The saturation field of the spin-1 Heisenberg two-leg ladder with four-spin exchange

Each cell n ∈ ℤ has spins aₙ and bₙ of length 1 (ħ = 1), and

H = H₀ − h Sᶻ_total, with H₀ = Σₙ [aₙ·aₙ₊₁ + bₙ·bₙ₊₁ + 0.5 aₙ·bₙ − 0.25 (aₙ·aₙ₊₁)(bₙ·bₙ₊₁)].

Bracket h_sat, the least h at which the polarized state is a ground state.

Bounds and percentage ranges are rounded outwards (lower ends down, upper ends up). Excesses come from the printed numbers.

The polarized state has ⟨H₀⟩ = 2 × 1 + 0.5 × 1 − 0.25 × 1 = 2.25 per cell. A magnon (one spin lowered by a step) of momentum k costs an eigenvalue of h + T, where the Hermitian matrix T has

T_aa = −2 + 1.5 cos k, T_bb = −2 + 1.5 cos k, T_ab = 0.5.

With u = cos k, det(h + T) = (h + 1.5u − 2.5)(h + 1.5u − 1.5). This is h(h − 1) at k = 0 and (h − 4)(h − 3) at k = π. Over all k, the largest root in h occurs at k = π. Below it a magnon lowers the energy, so h_sat ≥ h₁ = 4, where det(h + T) = 2.25(u + 1)(u + 5/3).

N magnons that change H₀ by E prove h_sat ≥ −E/N. A site named twice is lowered twice. On Bloch sums of the magnon pairs a₁b₁, a₁b₂, b₁a₂ and b₁a₃ with momentum 0, H₀ changes by [[−4.5, 2, 2, 0], [2, −4.25, −0.25, 0], [2, −0.25, −4.25, 1.5], [0, 0, 1.5, −4]], with lowest level at most −7.5102, so h_sat ≥ 3.7551, not yet above h₁. Each row below limits the span from the first magnon to the last, in sites ordered a₁, b₁, a₂, …, which cramps the larger N.

N | greatest span | states | momentum | mean span | h_sat ≥ | above h₁?
2 | 48 | 98 | 0 | 3.2 | 4.0827 | yes
3 | 24 | 648 | π | 8.8 | 4.0721 | yes
4 | 12 | 860 | 0 | 7.5 | 4.0017 | yes
5 | 8 | 756 | π | 6.1 | 3.7105 | no
6 | 6 | 432 | 0 | 5.2 | 3.2010 | no

The two magnons favour a₁b₁ (23%), a₁b₂ (16%) and b₁a₂ (16%), with the rest spread over other configurations. A matrix-product state of bond dimension 16 has ⟨H₀⟩ ≤ 0.87129 and ⟨Sᶻ⟩ ≥ 1.66303 per cell, which gives h_sat ≥ (2.25 − 0.87129)/(2 − 1.66303) ≥ 4.0914.

From above, H is the sum of the translates of

K = a₁·a₂ + b₁·b₂ + (1/4) (a₁·b₁ + a₂·b₂) − (1/4) (a₁·a₂)(b₁·b₂) − h[(1/2) (aᶻ₁ + aᶻ₂ + bᶻ₁ + bᶻ₂)],

whose polarized state lies below all its states with 1, 2, 3 and 4 magnons beyond h ≈ 4.000, 4.4814, 4.081 and 3.689 respectively (no larger number needs more than the highest of these), so h_sat ≤ 4.482. Longer runs of sites, and added terms that cancel between translates, give these upper bounds:

best cluster tried of each length | equal shares | best terms added | excess over 4.0914 | time
a₁…b₂ | 4.482 | 4.482 | 9.5% | 0.1 s
a₁…a₃ | 4.692 | 4.334 | 5.9% | 0.3 s
a₁…b₃ | 4.740 | 4.245 | 3.8% | 1 s

So 4.0914 ≤ h_sat ≤ 4.245, which exceeds h₁ by 2.2 to 6.2%. The lower bound comes from the matrix-product state, and the upper from the row a₁…b₃, by separate certificates that are not printed.

With coupling g on (aₙ·aₙ₊₁)(bₙ·bₙ₊₁), and 2, 3 and 4 magnons kept within spans of only 32, 16 and 10 sites, which can understate or hide their binding:

g | h₁ | reached at | from 2 to 4 magnons | best upper bound on a₁…b₃
−0.125 | 4.5 | k = π | not needed | 4.5001
−0.375 | 3.5 | k = π | 3.8616 (N = 2) | 4.0665
−0.5 | 3 | k = π | 3.7159 (N = 2) | 3.9159
−0.75 | 2 | k = π | 3.6544 (N = 4) | 3.9732
−1 | 1 | every k | 3.7091 (N = 4) | 4.0701